Is Seidl's plan optimal for five electrons with a softened Coulomb repulsion?

On a continuous line, the unit cells from x = 0 to 11 have constant densities ρ = A 0.05, B 0.2, C 0.35, D 0.6, E 0.85, F 0.9, G 0.85, H 0.6, J 0.35, K 0.2, L 0.05. Pairs at distance d repel with w = 1/√(d² + 2.25). V is the least mean repulsion of any plan, a joint distribution of the 5 positions with density ρ.

Bounds on V are rounded outwards (lower ones down, upper ones up), and percentages come from the printed numbers. Numbers after “at least” are rounded down, and those after “within” up, as is the constant κ.

With ∫xρ = 27.5 and ∫x²ρ ≈ 173.367, the mean d² of a pair is at most (1/2)(173.367 − 756.25/5) ≈ 11.06, which would need a fixed centre of mass. As w is falling and convex in d², V ≥ 2.741.

The running totals of ρ are 0.05, 0.25, 0.6, 1.2, 2.05, 2.95, 3.8, 4.4, 4.75, 4.95, 5. Seidl's plan puts particles where they reach t, t + 1, t + 2, t + 3 and t + 4, for t uniform in (0, 1), moving linearly through
t | positions | repulsion, at the unrounded positions
0 | 0, 3.67, 4.94, 6.06, 7.33 | 3.251
0.05 | 1, 3.75, 5, 6.12, 7.42 | 3.404
0.2 | 1.75, 4, 5.17, 6.29, 7.67 | 3.522
0.25 | 2, 4.06, 5.22, 6.35, 7.75 | 3.562
0.4 | 2.43, 4.24, 5.39, 6.53, 8 | 3.608
0.6 | 3, 4.47, 5.61, 6.76, 8.57 | 3.608
0.75 | 3.25, 4.65, 5.78, 6.94, 9 | 3.562
0.8 | 3.33, 4.71, 5.83, 7, 9.25 | 3.522
0.95 | 3.58, 4.88, 6, 7.25, 10 | 3.404
1 | 3.67, 4.94, 6.06, 7.33, 11 | 3.251
Integrating over t gives V ≤ 3.5213. The plan would be optimal if w were convex in d, but w is concave below d ≈ 1.06. The tangent at d = 1.91 stays under w down to 0, and using it on that stretch makes w convex and gives V ≥ 3.4820. The two differ because neighbours come within 1.12.

A plan on cell centres becomes a continuous one, with the same distances, when all particles slide together across their cells. This one gives V ≤ 3.582:
probability | cells | d | repulsion, rounded
0.05 | ADFGH | 3, 5, 6, 7, 2, 3, 4, 1, 2, 1 | 3.233
0.15 | BDFGH | 2, 4, 5, 6, 2, 3, 4, 1, 2, 1 | 3.429
0.05 | BEEGH | 3, 3, 5, 6, 0, 2, 3, 2, 3, 1 | 3.567
0.15 | CEFGH | 2, 3, 4, 5, 1, 2, 3, 1, 2, 1 | 3.886
0.2 | CEFGJ | 2, 3, 4, 6, 1, 2, 4, 1, 3, 2 | 3.536
0.15 | DEFGJ | 1, 2, 3, 5, 1, 2, 4, 1, 3, 2 | 3.886
0.15 | DEFHK | 1, 2, 4, 6, 1, 3, 5, 2, 4, 2 | 3.429
0.05 | DEFHL | 1, 2, 4, 7, 1, 3, 6, 2, 5, 3 | 3.233
0.05 | DEGGK | 1, 3, 3, 6, 2, 2, 5, 0, 3, 3 | 3.567

For a lower bound, take any plan and round each coordinate up or down at random, independently and without bias, to a mesh of spacing h. That adds a variance of h²/6 on average, so if w″ ≤ κ the repulsion rises by at most κh²/6 for each pair, or 5κh²/3 in all. Here w″ peaks at d² = 3.375, and κ = 0.06 suffices. Whatever the plan, each cell's weight goes equally to its ends, giving node occupations m. So for any potential u on the nodes, the rounded plan costs at least the mesh bound, Σmu + min(repulsion − Σu), minimized over all their configurations. For h = 1, with an optimal u rounded:
x = 0, 1, 2, 3, 4, 5, 6, 7, 8, 9, 10, 11: m = 0.025, 0.125, 0.275, 0.475, 0.725, 0.875, 0.875, 0.725, 0.475, 0.275, 0.125, 0.025; u = 0, 0.153, 0.379, 0.691, 0.999, 1.139, 1.139, 0.999, 0.691, 0.379, 0.153, 0
Rounded down, Σmu is 4.3449 and the minimum is −0.8164, with particles at 2, 4, 6, 6 and 8.

Finer meshes, with upper bounds from sliding plans across cells of side h (the best of which stands for V in gap/V), give
h | nodes | mesh bound | 5κh²/3, rounded up | V ≥ | V ≤ | gap/V | time
1 | 12 | 3.528 | 0.100 | 3.428 | 3.582 | 4.4% | 0.03 s
1/2 | 23 | 3.524 | 0.025 | 3.499 | 3.538 | 1.1% | 0.1 s
1/4 | 45 | 3.5218 | 0.0063 | 3.5155 | 3.5253 | 0.28% | 2 s

The best of these bounds are 3.5155 ≤ V ≤ 3.5213, so Seidl's plan is within 0.17%, but not proved optimal. Changing the range in w = 1/√(d² + s), and taking the better of the mesh h = 1/4 and the bounds from Seidl's plan:
s | V ≥ | V ≤ | Seidl's plan | which is
0.25 | 4.4783 | 4.4784 | 4.4784 | optimal, as the tangent at d = 0.64 leaves w unchanged at all its distances
1 | 4.0014 | 4.0049 | 4.0049 | within 0.088%, but not proved optimal
6.25 | 2.7538 | 2.7571 | 2.7614 | too high by at least 0.15%
20.25 | 1.8650 | 1.8661 | 1.8730 | too high by at least 0.36%